The spinless Salpeter equation for a particle of mass 1 in the exponential well

In the continuum in three dimensions (ħ = c = 1), H = √(p² + 1) + V(r), with V = −1.6e^(−0.2r). Bound the lowest level E for ℓ = 0, 1 and 3. Gaps are relative to the binding energy below 1.

Bounds are rounded outwards (lower ones down, upper ones up). Gaps and other percentages come from the printed numbers.

Two local substitutes for the root give lower bounds. One is Herbst's inequality, which in the sector ℓ is |p| ≥ C/r with C = 2Γ(ℓ/2 + 1)²/Γ(ℓ/2 + ½)². It's applied after √(p² + 1) ≥ s|p| + √(1 − s²) for any s in [0, 1]. The other uses that the square root is operator monotone: for any φ(r), 1 + p² ≥ M = 1 + φ′ + (2ℓ + 2)φ/r − φ², so H ≥ V + √M if M ≥ 0. From above, the root lies below each tangent (1 + p² + μ²)/(2μ), which gives a Schrödinger operator, and Ritz's method can take it exactly in momentum space. All bounds are proved in interval arithmetic. Brackets show the gap to the best bound on the other side.

For ℓ = 0, where the binding energy is about 0.889 (uncertified):
- With C = 2/π and s = 0.5, V + 0.5C/r ≥ −0.9948, with its minimum at r ≈ 1.1, and the mass adds about 0.8660, so E ≥ −0.129 (27%).
- φ = 0.99r/(1 + r) gives M = 1 + 2.97/(1 + r) − 0.99r/(1 + r)² − 0.9801r²/(1 + r)² and E ≥ 0.077 (3.8%), tightest at r ≈ 1.6.
- φ = 0.33r/(1 + r) + 0.3477r e^(−0.2r) gives M = 1 + 1.0431e^(−0.2r) − 0.06954r e^(−0.2r) + 0.99/(1 + r) − 0.12089529r²e^(−0.4r) − 0.229482r²e^(−0.2r)/(1 + r) − 0.33r/(1 + r)² − 0.1089r²/(1 + r)² and E ≥ 0.1068 (0.46%), tightest at r ≈ 1.0 and 2.6.
- The best φ solves a Klein–Gordon problem: a validated node count shows 1 + p² ≥ max(0.1084 − V, 0)², so E ≥ 0.1084 (0.28%).
- The nonrelativistic tangent μ = 1 adds 1 to the level of p²/2 + V, at most −0.85532, so E ≤ 0.1447 (4.1%).
- The tangent μ = 1.22 adds about 1.01984 to the level of p²/2.44 + V, at most −0.89578, so E ≤ 0.1241 (1.8%).
- The radial function e^(−0.76r) has ⟨V⟩ = −438976/397535 ≈ −1.10424 and ⟨p²⟩ = 0.5776, so Jensen's inequality would put its kinetic term below 1.25603. Its momentum density, ∝ p²/(p² + 0.5776)⁴, gives about 1.22678, so E ≤ 0.1226 (1.6%).
- Polynomials of 4, 6 and 8 terms times e^(−1.5r) give E ≤ 0.110865, 0.110857 and 0.110857 (1.6 s).
So 0.1084 ≤ E ≤ 0.110857, a gap of 0.28%. The last Ritz step gained under 0.1% of that.

For ℓ = 1, where the binding energy is about 0.635 (uncertified):
- With C = π/2 and s = 0.6, V + 0.6C/r ≥ −0.6026, with its minimum at r ≈ 2.1, and the mass adds about 0.8000, so E ≥ 0.197 (26%).
- φ = 0.94r/(1 + r) gives M = 1 + 4.7/(1 + r) − 0.94r/(1 + r)² − 0.8836r²/(1 + r)² and E ≥ 0.329 (5.6%), tightest at r ≈ 2.1.
- φ = 0.43r/(1 + r) + 5.24r/(25 + r²) gives M = 1 + 2.15/(1 + r) − 0.43r/(1 + r)² − 0.1849r²/(1 + r)² + 26.2/(25 + r²) − 4.5064r²/((1 + r)(25 + r²)) − 37.9376r²/(25 + r²)² and E ≥ 0.3585 (0.99%), tightest at r ≈ 1.1 and 3.2.
- The best φ gives E ≥ 0.3632 (0.25%).
- The nonrelativistic tangent μ = 1 adds 1 to the level of p²/2 + V, at most −0.59064, so E ≤ 0.4094 (7.3%).
- The tangent μ = 1.28 adds about 1.03063 to the level of p²/2.56 + V, at most −0.65319, so E ≤ 0.3775 (2.3%).
- The radial function r e^(−0.84r) has ⟨V⟩ ≈ −0.91175 and ⟨p²⟩ = 0.7056, so Jensen's inequality would put its kinetic term below 1.30599. Its momentum density, ∝ p⁴/(p² + 0.7056)⁶, gives about 1.28334, so E ≤ 0.3716 (1.3%).
- Polynomials of 4, 6 and 8 terms times r e^(−1.5r) give E ≤ 0.364830, 0.364781 and 0.364781 (1.0 s).
So 0.3632 ≤ E ≤ 0.364781, a gap of 0.25%. The last Ritz step gained under 0.1% of that.

For ℓ = 3, where the binding energy is about 0.292 (uncertified):
- With C = 9π/8 and s = 0.66, V + 0.66C/r ≥ −0.1359, with its minimum at r ≈ 4.0, and the mass adds about 0.7513, so E ≥ 0.615 (32%).
- φ = 0.472r e^(−0.2r) gives M = 1 + 4.248e^(−0.2r) − 0.0944r e^(−0.2r) − 0.222784r²e^(−0.4r) and E ≥ 0.689 (6.7%), tightest at r ≈ 0 and 5.3.
- φ = 0.19r e^(−0.2r) + 0.71r/(2 + r) gives M = 1 + 1.71e^(−0.2r) − 0.038r e^(−0.2r) + 6.39/(2 + r) − 0.0361r²e^(−0.4r) − 0.2698r²e^(−0.2r)/(2 + r) − 0.71r/(2 + r)² − 0.5041r²/(2 + r)² and E ≥ 0.7017 (2.4%), tightest at r ≈ 4.7.
- The best φ gives E ≥ 0.70794 (0.24%).
- The nonrelativistic tangent μ = 1 adds 1 to the level of p²/2 + V, at most −0.241911, so E ≤ 0.75809 (17%).
- The tangent μ = 1.32 adds about 1.038788 to the level of p²/2.64 + V, at most −0.320061, so E ≤ 0.71873 (3.7%).
- The radial function r³ e^(−0.89r) has ⟨V⟩ ≈ −0.613639 and ⟨p²⟩ = 0.7921, so Jensen's inequality would put its kinetic term below 1.338694. Its momentum density, ∝ p⁸/(p² + 0.7921)¹⁰, gives about 1.324109, so E ≤ 0.71047 (0.87%).
- Polynomials of 4, 6 and 8 terms times r³ e^(−1.2r) give E ≤ 0.7086568, 0.7086394 and 0.7086394 (1.2 s).
So 0.70794 ≤ E ≤ 0.7086394, a gap of 0.24%. The last Ritz step gained under 0.1% of that.

The step from ℓ = 0 to ℓ = 1 is therefore between 0.2523 and 0.2564.